Three bosons in a triple well, in one dimension

Three bosons (ħ = m = 1) move in the continuum on the whole line, in the potential v(x) = −5.5 exp(−(x + 3)²) − 5 exp(−x²) − 5 exp(−(x − 3)²). They have the softened dipolar repulsion w(r) = 0.5/(r² + 1)^(3/2). E is the lowest level, and E′ the second level.

Bounds, including those on v, orbital energies and Onsager's cost, are rounded outwards (lower ones down, upper ones up). Gaps and the percentage recovered come from the printed numbers.

Cutting the line at ±7 with Neumann conditions can only lower E, and v ≥ −0.001 outside. With one, two or three particles out there, their repulsion dropped and the rest bounded as below, the energy is at least −7.730 − 0.001 = −7.731, −4.040 − 2 × 0.001 = −4.042 or −3 × 0.001 = −0.003. So a lower bound for |x| < 7 holds on the whole line, up to −7.731.

Inside the cuts, orbitals 1 to 3 have energies of at least −4.040, −3.642, −3.601. Dropping w gives E ≥ −3 × 4.040 = −12.120.

Onsager: w is positive definite, so the three particles with countercharges 1.5, 0.5 and 0.5 at −3, 0 and 3 have energy ≥ 0, self-terms included. In place of their repulsion, v gains 1.5w(|x + 3|) + 0.5w(|x|) + 0.5w(|x − 3|), at a cost of ½(3 + 1.5² + 0.5² + 0.5²)w(0) + w(3) + 0.75w(6) ≤ 1.455. The new levels inside the cuts give E ≥ −3 × 3.435 − 1.455 = −11.760, recovering 47% of w's effect (about 0.770).

A preliminary trial state gives E ≤ −11.35. Bazley's inequality w ≥ P[P(w + c)⁻¹P]⁻¹P − c holds for any projection P and shift c > 0. If P keeps the orbital products with energy under the cutoff −11.35 + 3c, all others stay at or above −11.35, and a finite matrix gives the bound. Projected singly, the pairs in the orbitals (1,1,1), even or odd under exchange, would trade means for harmonic means:
pair | number | ⟨w⟩ | 1/⟨1/(w + 0.02)⟩ − 0.02
(1,1) even | 3 | 0.358 | 0.285
First order is about −12.120 + 3 × 0.358 ≈ −11.046. The cutoff −11.29 keeps four states and gives −11.418. The best trial state's main configurations in the first eight orbitals have these uncertified weights.
orbitals | energy | in that matrix's lowest state | in the best trial state
(1,1,2) | −2 × 4.040 − 3.642 = −11.722 | 0.8996 | 0.8176
(1,1,3) | −2 × 4.040 − 3.601 = −11.681 | 0.0786 | 0.1446
(1,2,2) | −4.040 − 2 × 3.642 = −11.324 | 0.0043 | 0.0171
(1,3,3) | −4.040 − 2 × 3.601 = −11.242 | left out | 0.0109
(1,1,1) | −3 × 4.040 = −12.120 | 0.0174 | 0.0080
(1,2,3) | −4.040 − 3.642 − 3.601 = −11.283 | left out | 0.0012
all others | – | 0.0001 | 0.0006

Rayleigh–Ritz with walls at ±7 gives upper bounds, and gaps are relative to w's effect, 0.770.
c | cutoff | Neumann states | lower | upper | gap | time
0.02 | −11.29 | 4 | −11.418 | −11.345 | 9.5% | 80 ms
0.5 | −9.85 | 10 | −11.368 | −11.347 | 2.7% | 70 ms
1 | −8.35 | 26 | −11.360 | −11.347 | 1.7% | 0.11 s
2 | −5.35 | 95 | −11.3520 | −11.3499 | 0.27% | 0.13 s
3 | −2.35 | 259 | −11.35098 | −11.35033 | 0.084% | 0.19 s
5 | 3.65 | 847 | −11.350577 | −11.350480 | 0.013% | 0.78 s
At the fixed cutoff −2.35, c = 0.15 gives −11.35631, c = 1.5 gives −11.35153, c = 3 gives −11.35098 and c = 3.3 gives only the omitted states' −2.35 − 3 × 3.3 = −12.25. Altogether −11.350577 ≤ E ≤ −11.350480.

The same method encloses the other states.
state | bound without w (inside the cuts) | main orbitals and weight | lower | upper | minus E
second level | −11.722 | (1,1,3), 80% | −11.302573 | −11.302472 | [0.047907, 0.048105]
third level | −11.681 | (1,2,2), 57% | −11.235372 | −11.235358 | [0.115108, 0.115219]

Other repulsions give:
w | E | E′ − E
0.05/(r² + 1)^(3/2) | [−12.01022, −12.01018] | [0.32892, 0.32898]
0.125/(r² + 1)^(3/2) | [−11.85067, −11.85052] | [0.22705, 0.22727]
0.25/(r² + 1)^(3/2) | [−11.59320, −11.59273] | [0.06690, 0.06759]
0.75/(r² + 1)^(3/2) | [−11.23065, −11.23046] | [0.07736, 0.07875]